Is there a complete gap above band 1 of a rhombohedral lattice with space group R3̄m?

An atom in the infinite continuum has H = −∇² + V with

V = 0.6 cos 3z + 0.3 [cos(x + z) + cos(y − z) + cos(x − y − z)].

The coordinates are the phases bᵢ·r of the conventional cell's reciprocal basis, so ∇² = ∂x² + ∂x∂y + ∂y² + 0.1∂z², with energies in units of ħ²b₁²/2m. Reciprocal vectors G = (h, j, l) have integer entries with j + l − h divisible by 3, and |G|² = h² + hj + j² + 0.1l². Bound Δ = min E₂(k) − max E₁(k), over the whole Brillouin zone of the primitive cell. Γ is the point k = 0.

Bounds are rounded outwards (lower ones down, upper ones up), and squared distances are rounded up. Percentages and bounds on Δ come from the printed numbers, unless marked “before rounding” or “by slope”.

Term by term, V ≥ v = −(0.6×1 + 0.3×3) = −1.5. Treated as separate oscillators (uncertified), the wells give Δ ≈ 0.95.

well at (in units of π) | per primitive cell | V | curvatures κ | quanta √(2κ) | lowest level
(0, 0, 1) | 1 | −1.50 | 0.450, 0.450, 0.630 | 0.949, 0.949, 1.12 | 0.01

Symmetry and time reversal leave 1/12 of the zone, a polyhedron with corners (0, 0, 3/2), (0, 0, −3/2), (3/5, 0, −1/2), (2/5, 0, 3/2), (2/5, 0, −3/2), (11/30, 11/30, 0), (7/15, 4/15, −1/2), (4/15, 4/15, 3/2) and (4/15, 4/15, −3/2), where |k|² ≤ 0.439. Plane waves up to a cutoff give upper bounds. On the rest H(k) ≥ d(G) = (|G| − |k|max)² − 1.5. If every d exceeds 0.8, subtracting Σ V|G⟩⟨G|V/(d − 0.8) over them (Schur) gives a lower matrix, whose levels below 0.8 are lower bounds at every k. Where a coarse search puts the edges, the two matrices give:

G² up to | waves | least d | E₁ at (11/30, 11/30, 0) | E₂ at (1/2, 0, 1/2)
3 | 27 | (√3.5 − 0.662)² − 1.5 ≈ −0.04 | ≤ −0.146, no lower bound | ≤ 0.195, no lower bound
5.6 | 65 | (√5.9 − 0.662)² − 1.5 ≈ 1.6 | [−0.1833, −0.1776] | [0.1750, 0.1790]
9.5 | 157 | (√9.9 − 0.662)² − 1.5 ≈ 4.7 | [−0.179064, −0.179036] | [0.177922, 0.177948]

With 157 waves, the symmetry points and corners show that Δ ≤ 0.178 + 0.18 = 0.358:

k | levels for V = 0 | E₁ | E₂
Γ | 0, 9/10 (×2) | [−0.314, −0.313] | [0.655, 0.656]
(0, 0, 3/2) | 9/40 (×2) | [−0.270, −0.269] | [0.352, 0.353]
(1/2, 0, 1/2) | 11/40 (×2) | [−0.205, −0.204] | [0.177, 0.178]
(0, 1/2, 1) | 7/20 (×2) | [−0.187, −0.186] | [0.191, 0.192]
(3/5, 0, −1/2) | 0.39 (×3) | [−0.196, −0.195] | [0.214, 0.215]
(11/30, 11/30, 0) | 0.40 (×3) | [−0.180, −0.179] | [0.242, 0.243]
(7/15, 4/15, −1/2) | 0.44 (×4) | [−0.183, −0.182] | [0.242, 0.243]

In between, use that H(k) − |k|² is affine in k. Cut the domain into seven cells and freeze the lowest state of each centre. Its energy is at least E₁ and convex in k, so the corners prove E₁ ≤ 0.134:

corners (worst 6 cells) | top Ritz value there
(0, 0, 3/2), (0, 0, −3/2), (2/5, 0, −3/2), (4/15, 4/15, −3/2) | 0.134, −0.187, −0.086, −0.043
(0, 0, 3/2), (3/5, 0, −1/2), (2/5, 0, −3/2), (4/15, 4/15, −3/2) | 0.120, −0.081, −0.078, −0.039
(0, 0, 3/2), (3/5, 0, −1/2), (7/15, 4/15, −1/2), (4/15, 4/15, −3/2) | 0.110, −0.101, −0.079, −0.011
(0, 0, 3/2), (11/30, 11/30, 0), (7/15, 4/15, −1/2), (4/15, 4/15, −3/2) | 0.100, −0.105, −0.082, 0.001
(0, 0, 3/2), (3/5, 0, −1/2), (2/5, 0, 3/2), (4/15, 4/15, 3/2) | −0.137, 0.087, −0.159, −0.119
(0, 0, 3/2), (3/5, 0, −1/2), (11/30, 11/30, 0), (7/15, 4/15, −1/2) | 0.085, −0.098, −0.113, −0.083

For E₂, cut the domain afresh, and in each cell add to the lower matrix a large multiple of the projector on the centre's lowest state. That has rank one, so the least eigenvalue μ is still at most E₂. For any point c, μ − |k − c|² is concave in k, so its least value at the corners bounds the whole cell. With rounded entries this gives E₂ ≥ −0.125:

corners (worst 6 cells) | μ there | c | squared distance to c | least difference
(0, 0, 3/2), (0, 0, −3/2), (2/5, 0, −3/2), (4/15, 4/15, −3/2) | 0.145, 0.290, 0.160, 0.165 | (0.14, 0.12, 0.02) | 0.270, 0.282, 0.282, 0.288 | −0.125
(0, 0, 3/2), (3/5, 0, −1/2), (2/5, 0, −3/2), (4/15, 4/15, −3/2) | 0.158, 0.105, 0.192, 0.202 | (0.14, 0.11, 0.05) | 0.258, 0.204, 0.292, 0.301 | −0.100
(0, 0, 3/2), (3/5, 0, −1/2), (7/15, 4/15, −1/2), (4/15, 4/15, −3/2) | 0.172, 0.130, 0.180, 0.221 | (0.13, 0.13, 0.07) | 0.256, 0.210, 0.211, 0.303 | −0.084
(0, 0, 3/2), (11/30, 11/30, 0), (7/15, 4/15, −1/2), (4/15, 4/15, −3/2) | 0.182, 0.222, 0.175, 0.227 | (0.13, 0.13, 0.06) | 0.259, 0.169, 0.210, 0.300 | −0.077
(0, 0, 3/2), (3/5, 0, −1/2), (11/30, 11/30, 0), (7/15, 4/15, −1/2) | 0.196, 0.150, 0.217, 0.201 | (0.32, 0.01, 0.44) | 0.219, 0.165, 0.166, 0.214 | −0.023
(0, 0, 3/2), (3/5, 0, −1/2), (11/30, 11/30, 0), (4/15, 4/15, 3/2) | 0.261, 0.123, 0.203, 0.229 | (0.35, 0, 0.32) | 0.262, 0.130, 0.152, 0.196 | −0.007

Conversely, E₁ ≥ −0.179064 at (11/30, 11/30, 0) and E₂ ≤ 0.177948 at (1/2, 0, 1/2), so Δ ≤ 0.357012. The slack is the distance to that, as a share of its size. Now bisect the worst cell repeatedly, each half keeping its parent's bound if that is better. Here the corner values and distances aren't rounded. For comparison, the last column uses only that √(E + 1.5) has slope at most 1 in k, with at least as many cells.

cells | max E₁ ≤ | min E₂ ≥ | Δ ≥ | slack | time | Δ ≥, by slope
7 + 7 | 0.134 | −0.123 | −0.257 | 172% | 0.1 s | −3.070
40 + 40 | −0.089 | 0.131 | 0.220 | 38% | 1.2 s | −1.016
200 + 200 | −0.154 | 0.176 | 0.330 | 7.6% | 6.3 s | −0.371
800 + 800 | −0.1757 | 0.1779 | 0.3536 | 0.96% | 27 s | −0.048

So 0.3536 ≤ Δ ≤ 0.357012, and the gap is complete. Before rounding, the cutoff's uncertainty in the two levels behind the upper bound makes up 1.6% of this interval. Discarding the cells whose bounds rule them out puts the minimum within 0.077 of (1/2, 0, 1/2), up to symmetry. The oscillator estimate is about 2.7 times the gap.

The same proof at other depths gives:

V scaled by | max E₁ | min E₂ | Δ
0.25 | [0.323, 0.356] | [0.285, 0.289] | [−0.071, −0.034]
0.5 | [0.177, 0.215] | [0.275, 0.279] | [0.060, 0.102]
0.75 | [0.007, 0.040] | [0.236, 0.239] | [0.196, 0.232]
1 | [−0.179064, −0.1757] | [0.1779, 0.177948] | [0.3536, 0.357012]

The gap opens between 0.25 and 0.5 times this depth.